Bounds from closed walks for the Hubbard model of poly(p-phenylene vinylene)

An infinite chain of C8H6 units is modelled by one π orbital on each of the sites A, B, C, D, E, F, G, L (carbon). Each cell's bonds, with the far end's cell offset in brackets, are of four types:
  α: G–L, with t = 2.6
  β: A–B, A–F, C–D, D–E, with t = 2.4
  γ: B–C, E–F, with t = 2.4
  δ: D–G, L–A(1), with t = 2.2
Coordination numbers are 3 for A and D, and 2 for B, C, E, F, G and L.

  H = −Σ_bonds t T_ij + Σ_sites U d_i,

with T_ij = Σ_σ (c†_iσ c_jσ + h.c.), n_i = n_i↑ + n_i↓ and d_i = n_i↑ n_i↓. Here U = 5. Energies are in eV. There is n = 1 electron per site, and e is the ground-state energy per site. What do closed walks prove about e and ⟨d⟩?

Bounds are rounded outwards (lower ones down, upper ones up), and a tiny safety margin can shift even round values. Gaps come from the printed bounds, as does the percentage after “at least”, which is rounded down.

The Langer–Mattis bound. The lattice is bipartite, with A, C, E and G on one side and B, D, F and L on the other, so averaging over particle–hole conjugation makes every ⟨n_iσ⟩ = ½. Then b_iσ = (2n_i,−σ − 1)c_iσ has {b, b†} = 1 and ⟨{c, b†}⟩ = 0, so c and b obey Pauli's principle as two orbitals would. Since d = (c†b + b†c)/4 + n_σ/2, H is quadratic in them apart from U/4 per site, and a level ε of the hopping matrix gives the block [[ε, 0.625], [0.625, 0]] for each spin. Filling the negative levels gives
  e ≥ 1.25 − avg √(ε² + 1.5625),
where avg is the mean over that matrix's spectrum. The Fermi sea in a staggered magnetic field ±Δ has ⟨d_i⟩ = ¼ − m_i², m_i being its staggered shift of ⟨n_i↑⟩. With |U|m² ≥ 2Δm − Δ²/|U|,
  e ≤ 1.25 + Δ²/5 − avg √(ε² + Δ²).

Let w count the walks of j steps to each site, weighted by the product of their t. Then Σw², averaged over the start, is M_2j = avg ε^2j.
  From A (and likewise D), by j:
    1: 2.4 on B, F; 2.2 on L(−1). Σw² = 16.36.
    2: 16.36 on A; 5.76 on C, E; 5.72 on G(−1). Σw² = 366.7232.
    3: 53.088 on B, F; 50.864 on L(−1); 27.648 on D; 12.584 on D(−1). Σw² ≈ 9146.6.
  From B (and likewise C, E and F), by j:
    1: 2.4 on A, C. Σw² = 11.52.
    2: 11.52 on B; 5.76 on D, F; 5.28 on L(−1). Σw² = 226.944.
    3: 53.088 on A; 41.472 on C; 27.648 on E; 13.728 on G(−1); 12.672 on G. Σw² = 5651.712.
  From G (and likewise L), by j:
    1: 2.6 on L; 2.2 on D. Σw² = 11.6.
    2: 11.6 on G; 5.72 on A(1); 5.28 on C, E. Σw² = 223.0352.
    3: 50.864 on D; 42.744 on L; 13.728 on B(1), F(1); 12.672 on B, F. Σw² ≈ 5112.3.
Carried on to j = 6, this gives M_2 = (2 × 16.36 + 4 × 11.52 + 2 × 11.6)/8 = 12.75, M_4 = (2 × 366.7232 + 4 × 226.944 + 2 × 223.0352)/8 = 260.9116, M_6 ≈ 6390.6, M_8 ≈ 168020, M_10 ≈ 4564700 and M_12 ≈ 126270000. Numbers marked ≈ are rounded from exact fractions, which the later steps use.

In x = ε², the square root has negative even derivatives and positive odd ones. So Gauss's quadrature overestimates its mean, and Radau's, with an extra node at x = 0, underestimates it.
  One Gauss node, at M_2: e ≥ 1.25 − √(12.75 + 1.5625) ≥ −2.5332.
  One Radau node, at M_4/M_2 ≈ 20.464 with weight M_2²/M_4 ≈ 0.62306, and Δ = 1.4: 1.25 + 0.392 − (0.37694) × 1.4 − (0.62306)√(20.464 + 1.96) gives e ≤ −1.8361.
More nodes are zeros of the orthogonal polynomials P_(j+1) = εP_j − a_j P_(j−1), with a_j = 12.75, 983491/127500, ≈10.690, ≈4.2685, ≈9.4610, ≈5.7833. An equation with ≈ has rounded coefficients, and the nodes solve the exact one. Each sum is of weight × square root, and its bound is certified from unrounded values.
  Gauss, to M_6: x² − 31.154x + 136.3 ≈ 0 at 5.26475 and 25.88905; 0.63707 × 2.61290 + 0.36293 × 5.23942 ≈ 3.56614, so e ≥ −2.3162.
  Radau, to M_8, Δ = 0.92: x² − 35.422x + 223.65 ≈ 0 at 8.22239 and 27.19989; 0.14722 × 0.92000 + 0.55042 × 3.01144 + 0.30236 × 5.29587 ≈ 3.39426, so e ≤ −1.9749.
  Gauss, to M_10: x³ − 44.883x² + 518.39x − 1289.5 ≈ 0 at 3.42646, 13.42616 and 28.03067; 0.44173 × 2.23360 + 0.30211 × 3.87152 + 0.25616 × 5.43996 ≈ 3.54977, so e ≥ −2.2998.
  Radau, to M_12, Δ = 0.69: x³ − 50.667x² + 723.25x − 2583 ≈ 0 at 5.39002, 16.86930 and 28.40729; 0.07372 × 0.69000 + 0.48262 × 2.42201 + 0.21273 × 4.16478 + 0.23093 × 5.37433 ≈ 3.34684, so e ≤ −2.0016.
Walks of 16 steps give −2.2965 ≤ e ≤ −2.0078, and of 24 steps give −2.2955 ≤ e ≤ −2.0147, and of 32 steps give −2.2955 ≤ e ≤ −2.0162, in <0.1 s. By Radau's rule the lower formula is at most −2.2953.

Anderson's bound instead spreads one cell of H − μN over equivalent terms of an operator h on the sites B0 C0 D0 E0 G0 L0, numbered from 1, and takes its lowest level over all particle numbers. Sites are named by position, so B1 is site B of cell 1. The best weights, at μ = 2.5, round to
  h = −2.6 T_56 − 7.13 T_23 − 2.47 T_34 − 4.8 T_12 − 4.4 T_35 + 10 d_3 + 3.11 d_1 + 15.7 d_2 + 1.19 d_4 + 8.47 d_5 + 1.53 d_6 − 5 n_3 − 1.55 n_1 − 7.85 n_2 − 0.6 n_4 − 4.23 n_5 − 0.77 n_6.
With 0, 1, 2, … electrons the lowest levels are about 0.00, −15.56, −27.51, −32.99, −36.76, −38.23, −39.306, −38.24, −36.77, −33.00, −27.51, −15.56, 0.00. The proved minimum gives e ≥ [−39.3057 + 2.5 × 8]/8 ≥ −2.4133. A separate certificate, not shown, has less rounded coefficients, and its own minimum over all particle numbers gives −2.4132.
Below, U varies, and the best bounds' gap is relative to |upper bound|.
U | Langer–Mattis | cluster | upper bound | gap
1.25 | −2.9739 | −3.1917 | −2.9528 | 0.71%
2.5 | −2.7169 | −2.9110 | −2.6404 | 2.9%
5 | −2.2955 | −2.4132 | −2.0162 | 14%
10 | −1.7135 | −1.6660 | −1.1872 | 40%
20 | −1.0933 | −0.9154 | −0.6255 | 46%
The cluster is better at U = 10 and 20. At large U the two formulas tend to −25.5/|U| and −12.75/|U|.

At U = 5, a matrix-product state of bond dimension 100 improves the upper bound to −2.1943, so at least 63% of the gap between the two 32-step bounds lies on the upper side. Thus −2.2955 ≤ e ≤ −2.1943 eV. The lower bound comes from walks of 32 steps, by a separate certificate that is not shown. Since e is concave in U with slope ⟨d⟩, the chord to U = 10 gives ⟨d⟩ ≥ (−1.6660 + 2.1943)/5 ≥ 0.105, and that to U = 1.25 gives ⟨d⟩ ≤ (−2.1943 + 2.9739)/3.75 ≤ 0.208. Uncertified, the lower formula's slope is 0.147, and the best trial state has 0.178.